Hydrogen in a hard sphere with a magnetic field

In atomic units and without spin, H = ½(p + A)² − 1/r, with A = ½(−y, x, 0), in the continuum ball r < 2, with ψ = 0 at its wall. Enclose E, the lowest level with L_z = −2 and odd parity in z. Levels are counted within that sector.

Bounds are rounded outwards (lower ones and floors down, upper ones up). Gaps come from the printed numbers.

Split off U = 0.125(x² + y²), which is at least 0 in the ball. The rest, including ½L_z, separates, and local energies bound its first levels:
level | orbital | at least
1 | 4f | 4.342
2 | 6h | 9.245
3 | 5f | 11.631

Try f = r³(2 − r)Y(3, −2), where Y(ℓ, m) are normalized spherical harmonics with Condon–Shortley signs.
  (x² + y²)Y(3, −2) = r²[(2/3)Y(3, −2) − (2√11/33)Y(5, −2)], and ⟨r²⟩ = 30/13.
With ⟨½p²⟩ = 55/8 and ⟨1/r⟩ = 11/16, E ≤ 6.875 − 0.6875 − 1 + 5/26 ≤ 5.380, and the variance is 24.46. Temple's bound E ≥ ⟨H⟩ − variance/(ρ − ⟨H⟩) needs a floor ρ under level 2 but above ⟨H⟩, and 9.245 is one.

With ρ = 9.245 as the floor for level 2, the single function f gives E ≥ 5.3798 − 24.46/3.865 ≥ −1.0. Two orthogonal functions, each normalized, do better:
function | row of H | row of H² | coefficient
r³(2 − r)Y(3, −2) | 5.3798, 3.0496 | 53.4004, 124.0621 | 20
r³(2 − r)(r − 3/2)Y(3, −2) | 3.0496, 15.1458 | 124.0621, 488.8398 | −5
That mixture has ⟨H⟩ ≈ 1920.645/425 ≈ 4.5192, ⟨H²⟩ ≈ 8768.735/425 ≈ 20.6323 and variance 0.209, so 4.474 ≤ E ≤ 4.520.

Lehmann's lower bound is Temple's for the best mixture. Here it and Ritz's upper bound use polynomials in r, x, y and z that vanish at the wall, and Δ ≈ 4.90 is the distance to level 2.
degree | functions | Lehmann from 9.245 | Ritz | gap/Δ | seconds, given the matrices
4 | 1 | −1.0 | 5.4 | 1.3 | 0.003
5 | 2 | 4.476 | 4.506 | 0.0061 | 0.003
6 | 4 | 4.487 | 4.505 | 0.0037 | 0.003
7 | 6 | 4.50060 | 4.50106 | 9.4e-5 | 0.003
8 | 9 | 4.500974 | 4.501026 | 1.1e-5 | 0.004
10 | 16 | 4.501021147 | 4.501021197 | 1.0e-8 | 0.003

The best function has ⟨x² + y²⟩ ≈ 1.26 (f has 1.54), and its largest weights are 0.99989 on Y(3, −2) and 1.1e-4 on Y(5, −2) (uncertified).

Scaling the applied field:
factor | steps in s | level 2's floor before | after | lower | upper
0.1 | 0 | 10.145 | 10.145 | 5.24369 | 5.24370
0.3 | 0 | 9.945 | 9.945 | 5.05647 | 5.05648
0.7 | 0 | 9.545 | 9.545 | 4.72020 | 4.72021
1 | 0 | 9.245 | 9.245 | 4.50102 | 4.50103
1.3 | 0 | 8.945 | 8.945 | 4.30958 | 4.30959